The one-dimensional soft-Coulomb model of H₃

Three electrons on a continuous line repel by w(r) = 1/√(r² + 1), in atomic units. Fixed nuclei of charges 1, 1 and 1 at x = −2.25, −0.75 and 2.25 attract each with v(x) = −1/√((x + 2.25)² + 1) − 1/√((x + 0.75)² + 1) − 1/√((x − 2.25)² + 1). E is the lowest quartet. Nuclear repulsion is not included.

Bounds, including those on v and orbital energies, are rounded outwards (lower ones down, upper ones up). Gaps come from the printed numbers.

Cutting the line at ±15 with Neumann conditions can only lower E, and v ≥ −0.207 outside. With one, two or three electrons out there, their repulsion dropped and the rest bounded as below, the energy is at least −2.569 − 0.207 = −2.776, −1.631 − 2 × 0.207 = −2.045 or −3 × 0.207 = −0.621. So a lower bound for |x| < 15 holds on the whole line, up to −2.776.

At the nuclei, v(−2.25) = −1 − 1/√3.25 − 1/√21.25 = −1.772, v(−0.75) = −1/√3.25 − 1 − 1/√10 = −1.871 and v(2.25) = −1/√21.25 − 1/√10 − 1 = −1.533. Inside the cuts, orbitals 1 to 5 have energies of at least −1.631, −1.271, −0.981, −0.658, −0.479. Dropping w gives E ≥ −1.631 − 1.271 − 0.981 = −3.883.

A preliminary trial state gives E ≤ −2.88. Bazley's inequality w ≥ P[P(w + c)⁻¹P]⁻¹P − c holds for any projection P and shift c > 0. If P keeps the orbital products with energy under the cutoff −2.88 + 3c, all others stay at or above −2.88, and a finite matrix gives the bound. Projected singly, the pairs in the orbitals (1,2,3), even or odd under exchange, would trade means for harmonic means:
pair | number | ⟨w⟩ | 1/⟨1/(w + 0.1)⟩ − 0.1
(1,2) odd | 1 | 0.453 − 0.091 ≈ 0.362 | 0.323
(1,3) odd | 1 | 0.461 − 0.072 ≈ 0.389 | 0.341
(2,3) odd | 1 | 0.445 − 0.127 ≈ 0.318 | 0.262
First order is about −3.883 + 0.362 + 0.389 + 0.318 ≈ −2.814. The cutoff −2.58 keeps 25 quartets and gives −2.902. The best trial state's main configurations in the first eight orbitals have these uncertified weights.
orbitals | energy | in that matrix's lowest state | in the best trial state
(1,2,3) | −1.631 − 1.271 − 0.981 = −3.883 | 0.8785 | 0.8584
(1,2,5) | −1.631 − 1.271 − 0.479 = −3.381 | 0.0629 | 0.0730
(1,3,4) | −1.631 − 0.981 − 0.658 = −3.270 | 0.0542 | 0.0607
(2,3,4) | −1.271 − 0.981 − 0.658 = −2.910 | 0.0012 | 0.0019
(1,2,4) | −1.631 − 1.271 − 0.658 = −3.560 | 0.0013 | 0.0014
(3,4,5) | −0.981 − 0.658 − 0.479 = −2.118 | left out | 0.0006
(1,3,5) | −1.631 − 0.981 − 0.479 = −3.091 | 0.0004 | 0.0005
all others | – | 0.0015 | 0.0035

Rayleigh–Ritz with walls at ±15 gives upper bounds, and gaps are relative to w's effect, 0.994.
c | cutoff | Neumann states | lower | upper | gap | time
0.1 | −2.58 | 25 | −2.902 | −2.885 | 1.7% | 80 ms
0.3 | −1.98 | 73 | −2.8935 | −2.8872 | 0.63% | 90 ms
0.7 | −0.78 | 329 | −2.8904 | −2.8891 | 0.13% | 0.18 s
1.5 | 1.62 | 1466 | −2.88963 | −2.88945 | 0.018% | 2.1 s
So −2.88963 ≤ E ≤ −2.88945. The trial state has ⟨Σw⟩ ≈ 0.909 and largest natural occupations 0.999, 0.996, 0.995, 0.005, with 1.08, 0.83 and 1.09 electrons nearest to x = −2.25, −0.75 and 2.25.

Moving the three nuclei gives:
spacings | nuclear repulsion | that plus E
0.5, 2 | w(0.5) + w(2) + w(2.5) = 1.7130 | [−1.40785, −1.40700]
1, 2.5 | w(1) + w(2.5) + w(3.5) = 1.3532 | [−1.64693, −1.64623]
1.5, 3 | w(1.5) + w(3) + w(4.5) = 1.087858 | [−1.80178, −1.80159]
2, 3.5 | w(2) + w(3.5) + w(5.5) = 0.9008 | [−1.89317, −1.89223]
3, 4.5 | w(3) + w(4.5) + w(7.5) = 0.6653 | [−1.97320, −1.97282]
The total falls at each step outwards.